Bazley's bounds for two particles in a three-dimensional trap, with inverse-quartic repulsion

Two particles in ℝ³ have H = ½(p₁² + p₂² + r₁² + r₂²) + V in oscillator units, with V = 50/r⁴ at distance r. E is the second level with relative angular momentum 3 (as for polarized fermions) and an unexcited centre of mass.

Bounds are rounded outwards (lower ones down, upper ones up). Gaps and other percentages come from the printed numbers.

Write the state as f(r) times the free r³ exp(−r²/4). On f, H = 6 + K + V, and means ⟨…⟩ have the weight r⁸ exp(−r²/2). Here Krᵏ = k rᵏ − k(k + 7) rᵏ⁻², so Kr² = −18 + 2r². ⟨Krᵏ⟩ = 0 gives ⟨r⁻⁴⟩ = 1/35, ⟨r⁻²⟩ = 1/7, ⟨r²⟩ = 9, ⟨r⁴⟩ = 99, ⟨r⁶⟩ = 1287 and ⟨r⁸⟩ = 19305.

K has eigenfunctions f₀ = 1 and f₁ = 1 − (1/9)r², at 0 and 2, and ⟨f₁²⟩ = ⟨1 − (2/9)r² + (1/81)r⁴⟩ = 1 − 2 + 11/9 = 2/9. If P projects on the first n, Schwarz's inequality gives Bazley's V ≥ P(PV⁻¹P)⁻¹P. K plus this smaller operator is an n × n matrix with all other levels untouched, so its levels are lower bounds. V⁻¹ = r⁴/50 needs
⟨f₀|r⁴|f₀⟩ = ⟨r⁴⟩ = 99
⟨f₀|r⁴|f₁⟩ = ⟨r⁴ − (1/9)r⁶⟩ = 99 − 143 = −44
⟨f₁|r⁴|f₁⟩ = ⟨r⁴ − (2/9)r⁶ + (1/81)r⁸⟩ = 99 − 286 + 715/3 = 154/3.
Normalized, V⁻¹ ≈ [[1.980, −1.867], [−1.867, 4.620]], which is inverted before rounding.
For n = 2, inverting and adding K gives [[0.816, 0.330], [0.330, 2.350]], with second eigenvalue 1.583 + √(0.767² + 0.330²) ≈ 2.418 < 4, so E − 6 ≥ 2.417.

From above, ⟨1/r⁴ − (1/9)/r²⟩ = 1/35 − 1/63 = 4/315 and ⟨1/r⁴ − (2/9)/r² + 1/81⟩ = 1/35 − 2/63 + 1/81 = 26/2835 give the Ritz matrix [[1.429, 1.347], [1.347, 4.063]], with second eigenvalue 2.746 + √(1.317² + 1.347²) ≈ 4.630. Here are the bounds on E − 6, with gaps relative to V's shift of this level, about 1.01.
n | lower | upper | gap
2 | 2.417 | 4.631 | 219%
3 | 2.817 | 3.052 | 23%
4 | 2.960 | 3.019 | 5.8%
8 | 3.0120 | 3.0135 | 0.15%
16 | 3.01236 | 3.01264 | 0.028%
32 | 3.0125588 | 3.0125619 | 0.00031%
The last step divides the gap by 0.028/0.00031 ≈ 90, and 83% of the rest is the lower bound's, measured from the middle of the final enclosure. Inner projections and Rayleigh–Ritz on 24 powers of r, odd ones included (0.21 s), give 3.0125613784 ≤ E − 6 ≤ 3.0125613814. Altogether 9.0125613784 ≤ E ≤ 9.0125613814.